Delsarte–Yudin bounds for 28 particles on a circle with the flat-topped repulsion exp(−(r/1.5)³)

N = 28 classical particles lie on the unit circle in ℝ², and r is the chord between two. The energy E sums exp(−(r/1.5)³) over all 378 pairs, and E₀ is its minimum. Particles may coincide.

Bounds, including those on the energy's second difference in N, are rounded outwards (lower ones down, upper ones up). Gaps and the slack on the trial come from the printed bounds, and shares of the slack are rounded so that they add up.

Write exp(−(r/1.5)³) as f(t), with t = x·y = 1 − r²/2. For a pair at the angle θ put P_k(t) = cos kθ. By the addition theorem, each structure factor S_k = 1 + (1/14) Σ_pairs P_k(t) is a sum of squares. For h = Σ c_k P_k,
E = 392 c₀ − 14 h(1) + Σ_pairs (f − h) + 14 Σ_(k≥1) c_k S_k,
so E₀ ≥ 392 c₀ − 14 h(1) if h ≤ f and c₁, c₂, … ≥ 0. Numerically f = 0.503 + 0.482 P₁ + 0.0582 P₂ − 0.0251 P₃ − 0.0126 P₄ − 0.00320 P₅ − 0.000926 P₆ + … The negative P₃ term rules out h = f.

Linear programs find h, and interval arithmetic proves h ≤ f. The dual optimum (uncertified) gives a particle w partners at each contact point t, and its first negative S_k shows the least degree worth trying next.
degree | t (w) with w ≥ 0.01 | f(t) | lower bound | next S_k ≤ −0.002 (k ≤ 30) | seconds
1 | −0.037 (27) | 0.413 | 155.9 | S₂ = −26 | 0.08
2 | −0.5 (18.7), 1 (8.3) | 0.214, 1 | 172.713 | – | 0.08

The best of 300 descents puts the particles on 3 sites, to within r = 0.02: 1 site holding 10 and 2 sites holding 9. Pairs of sites lie at t = −0.519 (×2), −0.462 (×1). Its S_k start 0.016, 0.10, 28, 0.0038, 0.27, 28. Its verified energy gives 172.713 ≤ E₀ ≤ 172.920. Random positions average 189.98, so the correlation energy (the amount that the upper bound saves) is 17.06. Relative to the correlation energy, the gap is 100% at degree 1 and 1.2% at 2.

A short certificate is exactly
h = 0.47629 + 0.4592 P₁ + 0.0645 P₂,
with h ≤ f proved on 18 subintervals. It has h(1) = 0.99999 against f(1) = 1, so E₀ ≥ 172.705. Its slack on the trial is 0.215. From unrounded values, the S_k supply 90.1% of that, including S₁ (47.0%) and S₂ (43.1%). The table shares out the rest, assigning the trial's pairs to the nearest local minimum of f − h.
t | P₁, P₂ | f | h | pairs | share of slack
−0.5 | −0.5, −0.5 | 0.21447 | 0.21444 | 261 | 9.4%
1 | 1, 1 | 1.00000 | 0.99999 | 117 | 0.5%

The same h gives E₀ ≥ 0.238145N² − 0.499995N for every N.
N | lower | trial's sites × occupancy | upper
26 | 147.986 | 2×9 + 1×8 | 148.194
27 | 160.10784 | 3×9 | 160.11542
28 | 172.705 | 1×10 + 2×9 | 172.920
29 | 185.780 | 2×10 + 1×9 | 185.990
30 | 199.33065 | 3×10 | 199.34002
With the best bounds for 28, this puts E₀(29) − 2E₀(28) + E₀(27) between 0.04 and 0.68.

Must particles come close? If all pairs have r ≥ r₀, h ≤ f is only needed there, and degree 30 gives E ≥ 172.735 for r₀ = 0.02, E ≥ 172.844 for r₀ = 0.05 and E ≥ 175.18 for r₀ = 0.1. The last exceeds the upper bound, so every ground state has a pair with r < 0.1.